Moments of a positive wave function for a sextic potential in three dimensions

(a) A particle in three dimensions has H = −∇² + V with V = r⁶ − 4r⁴ − 2r² (ħ²/2m = 1). E₀ is its lowest energy with angular momentum ℓ = 1. Enclose E₀ by the method of Handy and Bessis, with no trial state.
(b) As in (a), with V = r⁶ − 4r⁴ − 6r².

Bounds are rounded outwards (lower ones down, upper ones up). Gaps and percentages come from the rounded numbers as printed.

(a) Writing ψ = rYf(r), with Y a spherical harmonic, makes f a radial function in 5 dimensions, with ∇²f = f″ + 4f′/r and weight r⁴.

The lowest eigenfunction f is positive, so μₙ = (r²ⁿ e^(r² − r⁴/4), f) are moments of a positive measure; set μ₀ = 1. Moving H onto the test function gives Eμₙ = (H(r²ⁿ e^(r² − r⁴/4)), f), which fixes each next moment.

Eμ₀ = μ₁ − 10μ₀ gives μ₁ = E + 10. Now μ₁ ≥ 0, that is E ≥ −10.

Eμ₁ = −10μ₀ − 18μ₁ + 5μ₂ gives μ₂ = (E² + 28E + 190)/5. By Cauchy–Schwarz, μ₀μ₂ − μ₁² ≥ 0, that is −2E² − 36E − 155 ≥ 0. Its real zeros are near −10.9 and −7.1292. It is negative for E ≥ −7.12, so E₀ < −7.12.

Eμ₂ = −28μ₁ − 26μ₂ + 9μ₃ gives μ₃ = (E³ + 54E² + 1058E + 6340)/45. By Cauchy–Schwarz, μ₁μ₃ − μ₂² ≥ 0, that is −2E⁴ − 92E³ − 1243E² − 5580E − 3950 ≥ 0. Its real zeros are near −26.3, −10.8, −8.0688 and −0.864. It is negative on [−10, −8.07], so E₀ > −8.07.

So −8.07 ≤ E₀ ≤ −7.12, a gap of 12% of the height above the bottom of the well (7.65). Numerically (uncertified) E₀ ≈ −7.406. On the same scale the lower bounds −10.00 and −8.07 miss it by 34% and 8.7%, and the upper by 3.7%.

(b) Eμ₀ = −10μ₀ − 3μ₁ gives μ₁ = (−E − 10)/3. Now μ₁ ≥ 0, that is E ≤ −10.

Eμ₁ = −10μ₀ − 18μ₁ + μ₂ gives μ₂ = (−E² − 28E − 150)/3. By Cauchy–Schwarz, μ₀μ₂ − μ₁² ≥ 0, that is −2E² − 52E − 275 ≥ 0. Its real zeros are near −18.6125 and −7.39. It is negative for E ≤ −18.62, so E₀ > −18.62.

Eμ₂ = −28μ₁ − 26μ₂ + 5μ₃ gives μ₃ = (−E³ − 54E² − 906E − 4180)/15. By Cauchy–Schwarz, μ₁μ₃ − μ₂² ≥ 0, that is −2E⁴ − 108E³ − 1987E² − 14380E − 35350 ≥ 0. Its real zeros are near −22.4, −18.3429, −7.44 and −5.77. It is negative on [−18.34, −10], so E₀ < −18.34.

So −18.620 ≤ E₀ ≤ −18.340, a gap of 3.1% of the height above the bottom of the well (8.97). Numerically (uncertified) E₀ ≈ −18.4589. On the same scale the lower bound misses it by 1.8%, and the upper bounds −10.000 and −18.340 by 94% and 1.3%.